A particle in a wavy disc with the harmonics 3, 4 and 5

A hard wall follows (ρ cos t, ρ sin t), with ρ = 1 + 0.1 cos 3t + 0.05 cos 4t − 0.05 cos 5t. Bound the lowest eigenvalue λ of the continuum −∇² inside.

Bounds, including those on the sums u and v, are rounded outwards (lower ones down, upper ones up). Percentages come from the printed bounds.

The area is 1.0075π, so Faber–Krahn gives λ ≥ 5.740. In polar coordinates, these two sums solve −∇²ψ = k²ψ exactly, for k = 2.4 and 2.53:

u = J₀(2.4r) − 0.02 J₁(2.4r) cos θ + 0.66 J₃(2.4r) cos 3θ + 0.98 J₄(2.4r) cos 4θ − 4.3 J₅(2.4r) cos 5θ − 1.9 J₆(2.4r) cos 6θ
v = J₀(2.53r) − 0.01 J₁(2.53r) cos θ + 0.11 J₂(2.53r) cos 2θ + 0.54 J₃(2.53r) cos 3θ + 0.75 J₄(2.53r) cos 4θ − 3 J₅(2.53r) cos 5θ − 1.5 J₆(2.53r) cos 6θ

Along the part of the wall that symmetry doesn't repeat, with each term rounded to three decimals and left out if that gives zero:

t | r | u on the wall | v on the wall
0° | 1.100 | −0.115 − 0.009 + 0.160 + 0.087 − 0.107 − 0.011 = 0.005 | −0.178 − 0.004 + 0.052 + 0.146 + 0.078 − 0.094 − 0.011 = −0.011
15° | 1.083 | −0.096 − 0.009 + 0.110 + 0.041 − 0.026 = 0.020 | −0.160 − 0.004 + 0.045 + 0.100 + 0.037 − 0.023 = −0.005
30° | 1.018 | −0.020 − 0.009 − 0.034 + 0.066 + 0.007 = 0.010 | −0.086 − 0.004 + 0.025 − 0.031 + 0.058 + 0.007 = −0.031
45° | 0.915 | 0.113 − 0.008 − 0.075 − 0.046 + 0.033 = 0.017 | 0.048 − 0.004 − 0.070 − 0.043 + 0.029 = −0.040
60° | 0.850 | 0.201 − 0.006 − 0.089 − 0.018 − 0.017 − 0.003 = 0.068 | 0.138 − 0.003 − 0.021 − 0.083 − 0.016 − 0.015 − 0.003 = −0.003
75° | 0.906 | 0.125 − 0.003 − 0.074 + 0.022 − 0.043 = 0.027 | 0.060 − 0.001 − 0.039 − 0.068 + 0.021 − 0.038 = −0.065
90° | 1.050 | −0.058 + 0.074 + 0.008 = 0.024 | −0.123 − 0.051 + 0.068 + 0.009 = −0.097
105° | 1.144 | −0.162 + 0.002 + 0.123 + 0.049 + 0.122 = 0.134 | −0.222 + 0.001 − 0.046 + 0.111 + 0.044 + 0.107 = −0.005
120° | 1.100 | −0.115 + 0.005 + 0.160 − 0.043 + 0.053 − 0.011 = 0.049 | −0.178 + 0.002 − 0.026 + 0.146 − 0.039 + 0.047 − 0.011 = −0.059
135° | 0.985 | 0.021 + 0.007 + 0.089 − 0.060 − 0.046 = 0.011 | −0.045 + 0.004 + 0.082 − 0.055 − 0.041 = −0.055
150° | 0.932 | 0.090 + 0.010 − 0.025 − 0.044 + 0.004 = 0.035 | 0.025 + 0.005 + 0.023 − 0.023 − 0.039 + 0.005 = −0.004
165° | 0.967 | 0.044 + 0.010 − 0.086 + 0.028 + 0.016 = 0.012 | −0.022 + 0.005 + 0.042 − 0.079 + 0.026 + 0.014 = −0.014
180° | 1.000 | 0.003 + 0.010 − 0.131 + 0.063 + 0.070 − 0.006 = 0.009 | −0.063 + 0.005 + 0.050 − 0.120 + 0.058 + 0.062 − 0.007 = −0.015

A fine grid with a bound on the second derivative proves u ≥ 0.0016 and v ≤ −0.0029 on the whole wall. As v(0) = 1, a nodal domain of v lies inside, so λ ≤ 2.53² = 6.4009. If u were negative somewhere inside, that nodal domain would have the level 2.4², and so by Faber–Krahn an area of at least 1.004π. For r ≤ 0.1, |Jₘ(x)| ≤ (x/2)ᵐ/m! gives u ≥ J₀(0.24) − 0.003 > 0. The remaining area 0.9975π is too small. So u is positive, and by Barta λ ≥ 2.4² = 5.76. Linear programs for the coefficients, which must leave a margin for the gaps in the grid, give:

highest order | lower | upper | gap/upper | time
0 | 4.40 | 8.02 | 45% | 0.2 s
1 | 4.48 | 7.49 | 40% | 0.4 s
2 | 4.68 | 7.40 | 37% | 0.3 s
4 | 5.45 | 6.72 | 19% | 0.4 s
7 | 5.86 | 6.29 | 6.8% | 0.6 s
11 | 5.96 | 6.18 | 3.6% | 1.1 s
17 | 6.046 | 6.096 | 0.82% | 1.7 s

The best lower bound, 6.046, beats Faber–Krahn by 5.3%.